The best order of 6 unequal ions on a ring

6 classical particles move on a circle of radius 1: 1 of kind A (charge q = 1), 2 of kind B (charge q = 2), 1 of kind C (charge q = 3), 1 of kind D (charge q = 4) and 1 of kind E (charge q = 9). A pair at chord distance r adds qq′/r. Find the order in the ground state, and enclose its energy E₀.

Bounds, including the cost of other orders, are rounded outwards (lower ones down, upper ones up), and the closest rival's energy down and its slack up. Percentages come from the printed bounds.

Clusters first. Each pair is best off diametrically opposite, which gives AB 2 × 1, AC 1 × 1.5, AD 1 × 2, AE 1 × 4.5, BB 1 × 2, BC 2 × 3, BD 2 × 4, BE 2 × 9, CD 1 × 6, CE 1 × 13.5, DE 1 × 18. So E₀ ≥ 81.5. The sum of a triple's three such pair energies has the minimum (certified as below) ABB 4.569 (×1), ABC 6.228 (×2), ABD 7.859 (×2), ABE 15.824 (×2), ACD 10.611 (×1), ACE 21.231 (×1), ADE 26.573 (×1), BBC 9.206 (×1), BBD 11.437 (×1), BBE 22.265 (×1), BCD 14.893 (×2), BCE 28.524 (×2), BDE 34.671 (×2), CDE 42.503 (×1). Each pair lies in 4 triples, and dividing the total by 4 gives E₀ ≥ 91.09. The 15 clusters of 4, divided by 6, give 98.79. The 6 clusters of 5, divided by 4, give 105.38.

In a fixed cyclic order a pair's angle θ stays between 0 and 2π, and with r = 2 sin(θ/2) its energy has a second derivative of at least (1/8)qq′. Under shifts δ with Σqδ = 0, the pairs' Taylor terms ½ × (1/8)qq′(δ − δ′)² add up to (21/16)Σqδ², as Σq = 21. So trial angles with net torques G (per radian) bound their whole order by E ≥ E_trial − Σ (4/21)G²/q. Take ABDCBE at 0, 37.5, 94.3, 158.5, 211, 291.4 degrees. For each later particle, a row gives the distance, the pair energy and the torque on that particle, each calculated from the angles.
A₁ | 0.643, 3.111006, 4.5824 | 1.466, 2.728004, 1.2653 | 1.965, 1.526795, 0.1449 | 1.927, 1.037742, −0.1439 | 1.127, 7.985434, −5.8531
B₂ | 0.951, 8.410001, 7.777 | 1.741, 3.446867, 0.9751 | 1.997, 2.003222, 0.0569 | 1.598, 11.261819, −4.2355
D₃ | 1.063, 11.29096, 8.9997 | 1.703, 4.698865, 1.4482 | 1.978, 18.202291, −1.3683
C₄ | 0.885, 6.7829, 6.8772 | 1.833, 14.726548, 3.2093
B₅ | 1.291, 13.943594, 8.25
particle | G | slack
A₁ | 0.0044 | 3.7×10⁻⁶
B₂ | 0.0089 | 7.5×10⁻⁶
D₃ | −0.0373 | 6.6×10⁻⁵
C₄ | 0.0332 | 7.0×10⁻⁵
B₅ | −0.0116 | 1.3×10⁻⁵
E₆ | 0.0024 | 1.2×10⁻⁷
The rows' pair energies sum to 16.388981 + 25.121909 + 34.192116 + 21.509448 + 13.943594. The minimum for ABDCBE is therefore in [111.15588, 111.15605].

trial for ABDCBE | lower | upper | gap/E₀
equal spacing | 95 | 115 | 18%
equilibrium rounded to 5° | 110.57 | 111.24 | 0.60%
equilibrium rounded to 1° | 111.131 | 111.161 | 0.027%
equilibrium rounded to 0.1° | 111.15588 | 111.15605 | 0.00015%
Measured from the final upper bound, the cluster bounds leave 27%, 18%, 11% and 5.2%.

The closest rival, ACDBBE, taken at 0, 44.4, 108.8, 165.4, 210.6, 290.4, has the torques 0.005, −0.007, 0.017, −0.018, −0.004, 0.006, so it can't go below its energy less its slack, 111.15955 − 0.00006 = 111.15949. Certifying all 30 orders (up to rotation and reflection) at their equilibria, in interval arithmetic, took 0.05 s. The table has the lowest 14 and the highest two.
rank | order | spacings, each to the nearest degree | E, at least
1 | ABDCBE | 37, 57, 64, 52, 80, 69 | 111.156026
2 | ACDBBE | 44, 64, 57, 45, 80, 70 | 111.15955
3 | ACBDBE | 44, 51, 57, 58, 81, 69 | 111.16488
4 | ADBCBE | 50, 57, 51, 52, 80, 70 | 111.1785
5 | ABCDBE | 37, 51, 64, 59, 81, 68 | 111.1880
6 | ADCBBE | 50, 64, 51, 45, 80, 71 | 111.2065
7 | ABEBCD | 37, 80, 80, 52, 64, 47 | 111.2426
8 | ACBEBD | 42, 52, 80, 81, 58, 47 | 111.2431
9 | ABDBCE | 37, 57, 57, 52, 89, 69 | 111.256
10 | ABEBDC | 36, 79, 81, 59, 64, 41 | 111.300
11 | ACEBBD | 43, 89, 80, 45, 56, 47 | 111.327
12 | ADBBCE | 50, 56, 44, 51, 89, 70 | 111.333
13 | ABECBD | 37, 80, 89, 52, 56, 47 | 111.345
14 | ABBDCE | 37, 44, 56, 66, 90, 68 | 111.347
29 | ABBDEC | 35, 43, 56, 97, 88, 41 | 111.764
30 | ABCEDB | 34, 50, 89, 97, 56, 34 | 111.809
The first equilibrium's energy is at most 111.156027. So 111.156026 ≤ E₀ ≤ 111.156027, and the ground state is ABDCBE. Any inequivalent order costs at least 0.0035 more, about 0.0031% of E₀.